Two-electron density-matrix bounds for the pyrylium ion (C₅H₅O⁺), (12e, 11o)

The model geometry is planar C2v, with these bond lengths in Å: C1–C2, C1–C5 1.39; C2–C3, C4–C5 1.38; C3–O, C4–O 1.31; C1–H1 1.08; C2–H2, C5–H5 1.08; C3–H3, C4–H4 1.08. Angles: C5–C1–C2 119°, C3–C2–C1 118°, H2–C2–C1 122°, H3–C3–C2 124°. H is the Coulomb Hamiltonian of 12 electrons in the 11 natural orbitals of a ¹A₁ CASSCF/6-31G solution, with 15 inner orbitals (9 a₁, 6 b₂) kept full. This finite model is defined by its integrals in double precision, and its lower bounds say nothing about the continuum.

Orbitals (C2v labels; main atomic weights):
1 (a₁): nonbonding; C3/C4 2s 22%, O 2s 20%, O 2p 20%
2 (a₁): σ(C2–H2, C5–H5); C2/C5 2p 39%, H2/H5 1s 39%
3 (b₂): σ(C2–H2, C5–H5); C2/C5 2p 43%, H2/H5 1s 41%
4 (b₁): π(C–O); O 2p 46%, C3/C4 2p 32%
5 (b₁): π(C1–C2, C1–C5); C2/C5 2p 36%, C1 2p 33%, O 2p 30%
6 (a₂): π(C2–C3, C4–C5); C3/C4 2p 54%, C2/C5 2p 46%
7 (a₂): π*(C2–C3, C4–C5); C2/C5 2p 54%, C3/C4 2p 46%
8 (b₁): π*(C–C, C–O); C3/C4 2p 40%, C1 2p 37%
9 (b₁): π*(C–C); C2/C5 2p 42%, C3/C4 2p 27%
10 (a₁): σ*(C2–H2, C5–H5); H2/H5 1s 57%, C2/C5 2p 20%
11 (b₂): σ*(C2–H2, C5–H5); H2/H5 1s 56%, C2/C5 2p 25%

The determinant Φ with occupations |22222200000⟩ lies at −266.7263 hartree. E is H's lowest singlet eigenvalue, in millihartree (mEh) from there, and −E will be called the correlation energy. How closely does each positivity condition bound E, and what does it forbid?

Energy bounds are rounded outwards (lower ones down, upper ones up). The gaps and percentages that follow come from the printed numbers, and are rounded down where marked ≥.

⟨H⟩ is linear in the one- and two-electron density matrices (the moments), so its minimum under conditions that every state obeys is a lower bound, here certified in interval arithmetic. The minimizing moments are called the optimum. With annihilators a, occupations n = a†a and their total N, ⟨B†B⟩ ≥ 0 for any linear combination B of monomials aa (D), a†a† (Q) or a†a (G). For aaa (T1) or a†aa (T2), the three-electron terms cancel in ⟨B†B + BB†⟩ ≥ 0. The moments are spin-invariant, and obey the sum rules ⟨X(N − 12)⟩ = ⟨XS_z⟩ = 0 for X = 1 or a†a. So the 12 electrons form 21 singlet and 45 triplet pairs, and the 10 holes 15 and 30. The 1,033 distinct moments fill blocks of these sizes.
operators | A₁ | A₂ | B₁ | B₂
D, Q, spin 0 | 22 | 14 | 16 | 14
D, Q, spin 1 | 11 | 14 | 16 | 14
G, spin 0 | 33 | 28 | 32 | 28
G, spin 1 | 33 | 28 | 32 | 28
T1, spin 1/2 | 112 | 108 | 112 | 108
T1, spin 3/2 | 41 | 44 | 36 | 44
T2, spin 1/2 | 339 | 326 | 340 | 326
T2, spin 3/2 | 153 | 152 | 148 | 152

H couples Φ by V = 84 mEh to a function with occupations |22222020000⟩ that lies Δ = 600 above it, so those two alone reach about Δ/2 − √(V² + Δ²/4) = −12. Full CI (15,416 ¹A₁ functions) gives a state Ψ with the leading weights |22222200000⟩ 0.889, |22222020000⟩ 0.018, |22221111000⟩ 0.014, |22220202000⟩ 0.014, |22212110100⟩ 0.0076, |22211201100⟩ 0.0071 and occupations 1.999, 1.981, 1.981, 1.965, 1.928, 1.914, 0.082, 0.077, 0.037, 0.018, 0.018. Ψ proves E ≤ −113.408 and is numerically exact, so a lower bound's gap to that is its own slack. Among cheaper upper bounds, CISD (137 functions) gives −104.5, CISDT (889 functions) gives −105.8 and CISDTQ (3,453 functions) gives −113.13.

In the ladder, Pauli caps each spin orbital at one electron. An eigenvalue is the least value of a condition's mean square over B with coefficients of norm 1, and the last column has those below −10⁻⁵ of the next two conditions, at each optimum.
conditions | E ≥ | gap | gap over −E | seconds | eigenvalues
D | −7872 | 7758.592 | 6841% | 0.5 | Q −4.9, G −30
D+Pauli | −5952 | 5838.592 | 5148% | 0.5 | Q −1.0, G −9.1
DQ | −1932 | 1818.592 | 1604% | 0.6 | G −4.0, T1 −0.50
DG | −150.9 | 37.492 | 33% | 0.7 | Q −0.050, T1 −0.051
DQG | −137.1 | 23.692 | 21% | 0.7 | T1 −0.020, T2 −0.028
DQG+T1 | −120.15 | 6.742 | 5.9% | 2.1 | T2 −0.0043
DQG+T2 | −114.286 | 0.878 | 0.77% | 18 | T1 −0.00025
DQG+T1+T2 | −114.257 | 0.849 | 0.75% | 22 | –

D alone lets orbital 2 [σ(C2–H2, C5–H5)] hold 5.86 electrons, and Pauli closes 25% of the D gap.

The D+Pauli optimum violates Q, for example on orbital 1 [nonbonding]. For B = a†₁↑a†₁↓, B†B = (1−n₁↑)(1−n₁↓) = 1 − n₁↑ − n₁↓ + n₁↑n₁↓ has the rounded mean 0.000 in Ψ, but −0.999 in that optimum. In all, Q closes 69% of the D+Pauli gap. Imposing this inequality alone gives E ≥ −5801, or 3.8% of the gain from Q.

The DQ optimum violates G, for example on orbitals 3 [σ(C2–H2, C5–H5)] and 7 [π*(C2–C3, C4–C5)]. For B = a†₃↑a₇↑, B†B = (1−n₃↑)n₇↑ = n₇↑ − n₃↑n₇↑ has the mean 0.001 in Ψ, but −1.491 in that optimum. In all, G closes 99% of the DQ gap. Imposing this inequality alone gains next to nothing. All of G on these 2 orbitals gains next to nothing.

The DG optimum violates Q, for example on orbitals 5 [π(C1–C2, C1–C5)], 6 [π(C2–C3, C4–C5)] and 8 [π*(C–C, C–O)]. Take B₁ = a†₈↑a†₈↓, B₂ = a†₆↑a†₆↓ and B₃ = a†₅↑a†₅↓.
rounded mean of | Ψ | DG
B₁†B₁ = (1−n₈↑)(1−n₈↓) = 1 − n₈↑ − n₈↓ + n₈↑n₈↓ | 0.947 | 0.927
B₂†B₂ = (1−n₆↑)(1−n₆↓) = 1 − n₆↑ − n₆↓ + n₆↑n₆↓ | 0.026 | 0.030
B₃†B₃ = (1−n₅↑)(1−n₅↓) = 1 − n₅↑ − n₅↓ + n₅↑n₅↓ | 0.020 | 0.027
B₁†B₂ = a₈↓a₈↑a†₆↑a†₆↓ = a†₆↑a†₆↓a₈↓a₈↑ | −0.057 | −0.111
B₁†B₃ = a₈↓a₈↑a†₅↑a†₅↓ = a†₅↑a†₅↓a₈↓a₈↑ | −0.120 | −0.165
B₂†B₃ = a₆↓a₆↑a†₅↑a†₅↓ = a†₅↑a†₅↓a₆↓a₆↑ | 0.012 | 0.003
For B = B₁ + 2B₂ + 3B₃, the last column gives ⟨B†B⟩ = 0.927 + 4×0.030 + 9×0.027 − 4×0.111 − 6×0.165 + 12×0.003 = −0.108, against 0.427 in Ψ. In all, Q closes 37% of the DG gap. Imposing this 3×3 block alone gains next to nothing. All of Q on these 3 orbitals gains next to nothing.

The DQG optimum violates T1, for example on orbitals 4 [π(C–O)], 5 [π(C1–C2, C1–C5)], 6 [π(C2–C3, C4–C5)] and 8 [π*(C–C, C–O)]. Take B₁ = a₅↑a₄↓a₄↑, B₂ = a₆↓a₆↑a₅↑ and B₃ = a₈↓a₈↑a₅↑ (braces are anticommutators).
rounded mean of | Ψ | DQG
{B₁†, B₁} = n₄↑n₄↓n₅↑ + (1−n₄↑)(1−n₄↓)(1−n₅↑) = 1 − n₄↑ − n₄↓ − n₅↑ + n₄↑n₄↓ + n₄↑n₅↑ + n₄↓n₅↑ | 0.941 | 0.949
{B₂†, B₂} = n₅↑n₆↑n₆↓ + (1−n₅↑)(1−n₆↑)(1−n₆↓) | 0.916 | 0.911
{B₃†, B₃} = n₅↑n₈↑n₈↓ + (1−n₅↑)(1−n₈↑)(1−n₈↓) | 0.014 | 0.004
{B₁†, B₂} = [n₅↑ + (1−n₅↑)]a†₄↑a†₄↓a₆↓a₆↑ = a†₄↑a†₄↓a₆↓a₆↑ | 0.009 | 0.013
{B₁†, B₃} = [n₅↑ + (1−n₅↑)]a†₄↑a†₄↓a₈↓a₈↑ = a†₄↑a†₄↓a₈↓a₈↑ | −0.054 | −0.073
{B₂†, B₃} = [n₅↑ + (1−n₅↑)]a†₆↑a†₆↓a₈↓a₈↑ = a†₆↑a†₆↓a₈↓a₈↑ | −0.057 | −0.068
For B = B₁ + B₂ + 9B₃, the last column gives ⟨B†B + BB†⟩ = 0.949 + 0.911 + 81×0.004 + 2×0.013 − 18×0.073 − 18×0.068 = −0.328, against 1.011 in Ψ. In all, T1 closes 72% of the DQG gap. Imposing this 3×3 block alone gives E ≥ −136.8, or 1.8% of the gain from T1. All of T1 on these 4 orbitals gives E ≥ −136.6, or 2.9% of that gain.

The DQG optimum violates T2, for example on orbitals 5 [π(C1–C2, C1–C5)], 7 [π*(C2–C3, C4–C5)] and 9 [π*(C–C)]. For B = a†₇↓a₉↑a₅↑, {B†, B} = n₅↑(1−n₇↓)n₉↑ + (1−n₅↑)n₇↓(1−n₉↑) = n₇↓ − n₅↑n₇↓ + n₅↑n₉↑ − n₇↓n₉↑ has the mean 0.008 in Ψ, but −0.003 in that optimum. In all, T2 closes 96% of the DQG gap. Imposing this inequality alone gains next to nothing. All of T2 on these 3 orbitals gives E ≥ −136.8, or 1.3% of the gain from T2.

The DQG+T1 optimum violates T2, for example on orbitals 1 [nonbonding] and 8 [π*(C–C, C–O)]. For B = a†₁↓a₈↑a₁↑, {B†, B} = n₁↑(1−n₁↓)n₈↑ + (1−n₁↑)n₁↓(1−n₈↑) = n₁↓ − n₁↑n₁↓ + n₁↑n₈↑ − n₁↓n₈↑ has the mean 0.00003 in Ψ, but −0.00017 in that optimum. In all, T2 closes 87% of the DQG+T1 gap. Imposing this inequality alone gains next to nothing. All of T2 on these 2 orbitals gains next to nothing.

The optima's moments, here and above, are uncertified. In this selection, n with no arrow counts both spins, and S is an orbital's spin.
rounded mean of | Ψ | DQG+T1+T2 | DQG+T1 | DQG | DQ
n₁ | 1.999 | 1.999 | 1.998 | 1.998 | 1.999
n₂ | 1.981 | 1.981 | 1.978 | 1.978 | 1.001
n₃ | 1.981 | 1.981 | 1.977 | 1.978 | 1.000
n₄ | 1.965 | 1.964 | 1.964 | 1.952 | 1.000
n₅ | 1.928 | 1.925 | 1.924 | 1.911 | 1.000
n₆ | 1.914 | 1.911 | 1.906 | 1.892 | 1.000
n₇ | 0.082 | 0.084 | 0.090 | 0.099 | 1.000
n₈ | 0.077 | 0.080 | 0.088 | 0.099 | 1.000
n₉ | 0.037 | 0.037 | 0.037 | 0.049 | 1.000
n₁₀ | 0.018 | 0.019 | 0.019 | 0.021 | 1.000
n₁₁ | 0.018 | 0.018 | 0.019 | 0.022 | 1.000
a†₇↑a†₇↓a₆↓a₆↑ | −0.136 | −0.137 | −0.138 | −0.144 | 0.000
a†₈↑a†₈↓a₅↓a₅↑ | −0.120 | −0.121 | −0.124 | −0.143 | −0.482
a†₈↑a†₈↓a₆↓a₆↑ | −0.057 | −0.058 | −0.061 | −0.068 | 0.004
S₅·S₇ | −0.012 | −0.012 | −0.013 | −0.017 | 0.000
S₆·S₈ | −0.012 | −0.012 | −0.013 | −0.017 | 0.000

So −114.257 ≤ E ≤ −113.408. CISD provably holds at least 104.5/137.1 ≥ 76.2% of the correlation energy by DQG, and 104.5/114.257 ≥ 91.4% by DQG+T1+T2.